The best order of 8 unequal ions on a ring

8 classical particles move on a circle of radius 1: 3 of kind A (charge q = 1), 2 of kind B (charge q = 2), 2 of kind C (charge q = 3) and 1 of kind D (charge q = 6). A pair at chord distance r adds qq′/r. Find the order in the ground state, and enclose its energy E₀.

Bounds, including the cost of other orders, are rounded outwards (lower ones down, upper ones up), and the closest rival's energy down and its slack up. Percentages come from the printed bounds.

Clusters first. Each pair is best off diametrically opposite, which gives AA 3 × 0.5, AB 6 × 1, AC 6 × 1.5, AD 3 × 3, BB 1 × 2, BC 4 × 3, BD 2 × 6, CC 1 × 4.5, CD 2 × 9. So E₀ ≥ 74. The sum of a triple's three such pair energies has the minimum (certified as below) AAA 1.732 (×1), AAB 2.859 (×6), AAC 3.954 (×6), AAD 7.158 (×3), ABB 4.569 (×3), ABC 6.228 (×12), ABD 11.073 (×6), ACC 8.437 (×3), ACD 14.895 (×6), BBC 9.206 (×2), BBD 15.816 (×1), BCC 12.079 (×2), BCD 20.409 (×4), CCD 25.733 (×1). Each pair lies in 6 triples, and dividing the total by 6 gives E₀ ≥ 83.23. The 70 clusters of 4, divided by 15, give 90.59. The 56 clusters of 5, divided by 20, give 96.86.

In a fixed cyclic order a pair's angle θ stays between 0 and 2π, and with r = 2 sin(θ/2) its energy has a second derivative of at least (1/8)qq′. Under shifts δ with Σqδ = 0, the pairs' Taylor terms ½ × (1/8)qq′(δ − δ′)² add up to (19/16)Σqδ², as Σq = 19. So trial angles with net torques G (per radian) bound their whole order by E ≥ E_trial − Σ (4/19)G²/q. Take ABCACBAD at 0, 35.5, 84.6, 124.9, 165.2, 214.2, 249.7, 304.9 degrees. For each later particle, a row gives the distance, the pair energy and the torque on that particle, each calculated from the angles.
A₁ | 0.61, 3.28015, 5.1236 | 1.346, 2.22878, 1.2247 | 1.773, 0.56395, 0.1471 | 1.983, 1.5126, 0.0982 | 1.912, 1.04625, −0.1609 | 1.641, 0.60927, −0.2121 | 0.925, 6.48617, −6.2167
B₂ | 0.831, 7.22044, 7.9036 | 1.407, 1.42168, 0.7183 | 1.81, 3.31419, 0.778 | 2, 2.00013, 0.0113 | 1.912, 1.04625, −0.1609 | 1.422, 8.4412, −4.1766
C₃ | 0.689, 4.3544, 5.9334 | 1.294, 6.95744, 4.102 | 1.81, 3.31555, 0.7801 | 1.983, 1.51277, 0.0989 | 1.878, 9.58677, −1.7589
A₄ | 0.689, 4.3544, 5.9334 | 1.406, 1.42293, 0.7202 | 1.772, 0.5642, 0.1475 | 2, 3, 0
C₅ | 0.829, 7.23426, 7.9371 | 1.345, 2.23093, 1.228 | 1.878, 9.58677, 1.7589
B₆ | 0.61, 3.28015, 5.1236 | 1.423, 8.43392, 4.1658
A₇ | 0.927, 6.47534, 6.1931
particle | G | slack
A₁ | −0.0039 | 3.20×10⁻⁶
B₂ | 0.0499 | 0.000262
C₃ | −0.0272 | 5.19×10⁻⁵
A₄ | −0.0023 | 1.11×10⁻⁶
C₅ | −0.0124 | 1.08×10⁻⁵
B₆ | −0.0016 | 2.69×10⁻⁷
A₇ | 0.0319 | 0.000214
D₈ | −0.0344 | 4.15×10⁻⁵
The rows' pair energies sum to 15.72717 + 23.44389 + 25.72693 + 9.34153 + 19.05196 + 11.71407 + 6.47534. The minimum for ABCACBAD is therefore in [111.48030, 111.48090].

trial for ABCACBAD | lower | upper | gap/E₀
equal spacing | 94 | 113 | 17%
equilibrium rounded to 5° | 111.37 | 111.50 | 0.12%
equilibrium rounded to 1° | 111.456 | 111.484 | 0.025%
equilibrium rounded to 0.1° | 111.48030 | 111.48090 | 0.00054%
Measured from the final upper bound, the cluster bounds leave 34%, 25%, 19% and 13%.

The closest rival, ABBCACAD, taken at 0, 35.3, 77.6, 126.3, 166.7, 207.1, 249.1, 305, has the torques 0.005, −0.035, 0.013, 0.032, −0.044, 0.038, −0.011, 0.002, so it can't go below its energy less its slack, 111.4920 − 0.0008 = 111.4912. Certifying all 108 orders (up to rotation and reflection) at their equilibria, in interval arithmetic, took 0.2 s. The table has the lowest 14 and the highest two.
rank | order | spacings, each to the nearest degree | E, at least
1 | ABCACBAD | 36, 49, 40, 40, 49, 36, 55, 55 | 111.48083
2 | ABBCACAD | 35, 42, 49, 40, 40, 42, 56, 55 | 111.4920
3 | AACBCBAD | 28, 40, 49, 49, 49, 36, 55, 54 | 111.5161
4 | ABCBACAD | 36, 49, 49, 34, 40, 42, 56, 55 | 111.5227
5 | ABCABCAD | 36, 49, 40, 34, 49, 42, 56, 55 | 111.5268
6 | ABACBCAD | 35, 34, 40, 49, 49, 42, 56, 55 | 111.5270
7 | AACBBCAD | 28, 40, 49, 42, 49, 42, 56, 54 | 111.5311
8 | ABACCBAD | 35, 34, 40, 56, 49, 36, 55, 55 | 111.5390
9 | AACCBBAD | 28, 40, 56, 49, 42, 35, 55, 54 | 111.5432
10 | ABBCADAC | 34, 42, 49, 42, 56, 56, 42, 40 | 111.5492
11 | ABCACABD | 36, 49, 40, 40, 40, 35, 65, 55 | 111.5600
12 | AABCBCAD | 27, 34, 49, 49, 49, 42, 56, 54 | 111.5644
13 | ABBACCAD | 35, 42, 34, 40, 56, 42, 56, 55 | 111.5717
14 | AABCCBAD | 27, 34, 49, 56, 49, 36, 55, 54 | 111.5798
107 | AAABBCDC | 25, 25, 32, 41, 49, 74, 73, 39 | 112.206
108 | AAABCDCB | 25, 25, 33, 49, 74, 74, 49, 33 | 112.279
The first equilibrium's energy is at most 111.48084. So 111.48083 ≤ E₀ ≤ 111.48084, and the ground state is ABCACBAD. Any inequivalent order costs at least 0.011 more, about 0.0099% of E₀.